Lowest level of a decomino with free and attractive walls

A · · · ·
B C D E ·
F G H I J

In the union of these 10 unit squares, a particle has the energy ∫|∇ψ|² + ∮αψ², so that ∂ψ/∂n + αψ = 0 on the boundary. Here α = −2 along the bottom of FGHIJ; and α = 0 (free, or Neumann) on every other wall. Bound the lowest eigenvalue λ, in the continuum. Which shared edges matter most to the lower bound?

Bounds are rounded outwards (lower ones down, upper ones up). Gaps and losses come from the printed bounds.

A constant ψ gives λ ≤ (−2×5)/10 = −1. Along a straight run of squares, the energy per unit probability is at least the lowest level of an interval with the same length and end coefficients.

direction | runs | length | α at the ends | level ≥
along x | A | 1 | 0, 0 | 0
along x | BCDE | 4 | 0, 0 | 0
along x | FGHIJ | 5 | 0, 0 | 0
along y | ABF | 3 | −2, 0 | −4.0001
along y | CG, DH, EI | 2 | −2, 0 | −4.0054
along y | J | 1 | −2, 0 | −4.2657

No square's two runs are cheaper than J's, so slicing gives λ ≥ −4.2657.

From above, try a piecewise bilinear ψ with these corner values:

 0  0  ·  ·  ·  ·
 0  0  0  1  0  ·
 2  2  2  2  3  5
17 17 18 19 20 20

Summed over A to J, ∫|∇ψ|² = (0 + 24 + 24 + 16 + 28 + 1350 + 1444 + 1636 + 1740 + 1546)/6 = 3904/3 and ∫ψ² = (0 + 48 + 48 + 64 + 94 + 3924 + 4144 + 4600 + 5226 + 5956)/36 = 6026/9. The integral of ψ² is 1718 where α = −2. So λ ≤ −9606/3013 ≤ −3.188.

Hersch's method gives each shared edge its own number p, and adds p∫ψ² over that edge to the energy on one side and −p∫ψ² on the other, which changes nothing in total. Each square then separates into intervals with these Robin coefficients at their ends (α at walls), and λ is at least the lowest square's level. The table gives each interval's two coefficients and its ground state, with rounded constants and coordinates measured within the square, and adds up the exact levels, each rounded down.

square | x ends: ground state | y ends: ground state | level ≥
A | (0, 0): 1 | (−1.948, 0): cosh(2.02(1−y)) | −4.0726
B | (0, −0.15): cosh(0.397x) | (−1.978, 1.948): cosh(1.98(1−y) + 2.4) | −0.1579 − 3.9149 = −4.0728
C | (0.15, −0.124): sin(0.0857x + 0.52) | (−1.95, 0): cosh(2.02(1−y)) | 0.0073 − 4.0800 = −4.0727
D | (0.124, −0.18): cosh(0.282x + 0.47) | (−1.926, 0): cosh(2.00(1−y)) | −0.0799 − 3.9926 = −4.0725
E | (0.18, 0): cos(0.412(1−x)) | (−1.993, 0): cosh(2.06(1−y)) | 0.1697 − 4.2394 = −4.0697
F | (0, −0.069): cosh(0.266x) | (−2, 1.978): cosh(2.00(1−y) + 2.6) | −0.0707 − 4.0017 = −4.0724
G | (0.069, −0.127): cosh(0.261x + 0.27) | (−2, 1.95): cosh(2.00(1−y) + 2.2) | −0.0681 − 4.0038 = −4.0719
H | (0.127, −0.171): cosh(0.258x + 0.54) | (−2, 1.926): cosh(2.00(1−y) + 2.0) | −0.0667 − 4.0057 = −4.0724
I | (0.171, −0.207): cosh(0.269x + 0.75) | (−2, 1.993): cosh(2.00(1−y) + 3.2) | −0.0723 − 4.0006 = −4.0729
J | (0.207, 0): cos(0.440(1−x)) | (−2, 0): cosh(2.07(1−y)) | 0.1934 − 4.2657 = −4.0723

Hence λ ≥ −4.0729, set by I. Subdividing tightens this. Each row below uses the optimal p on its grid for the lower bound, and Rayleigh–Ritz with piecewise biquadratic functions for the upper one. Graded parts grow as 1:3:5:… from both ends.

parts per side | numbers p | functions | lower | upper | gap/(−upper) | time
1 | 12 | 57 | −4.0723 | −4.0090 | 1.6% | 6 ms
2 equal | 64 | 193 | −4.0698 | −4.0619 | 0.19% | 10 ms
4 graded | 288 | 705 | −4.0681 | −4.0662 | 0.047% | 20 ms
8 graded | 1216 | 2689 | −4.06749 | −4.06719 | 0.0074% | 80 ms
16 graded | 4992 | 10497 | −4.067335 | −4.067275 | 0.0015% | 0.4 s

The undivided squares give −4.073 with optimal p. Here one edge at a time is held at p = 0, a plain Neumann cut, and the others are re-optimized.

edge | size of its best p | λ ≥ | loss
I–J | 0.21 | −4.266 | 0.193
E–I | 1.99 | −4.138 | 0.065
H–I | 0.17 | −4.131 | 0.058
D–H | 1.93 | −4.114 | 0.041
B–F | 1.98 | −4.113 | 0.040
C–G | 1.95 | −4.108 | 0.035
G–H | 0.13 | −4.097 | 0.024
F–G | 0.07 | −4.080 | 0.007
A–B | 1.95 | −4.073 | <0.001
D–E | 0.18 | −4.073 | <0.001
B–C | 0.15 | −4.073 | <0.001
C–D | 0.12 | −4.073 | <0.001

The largest p, 1.99 at E–I, isn't the most needed: its two squares hold 24% of the best trial state, and those of I–J hold 56%.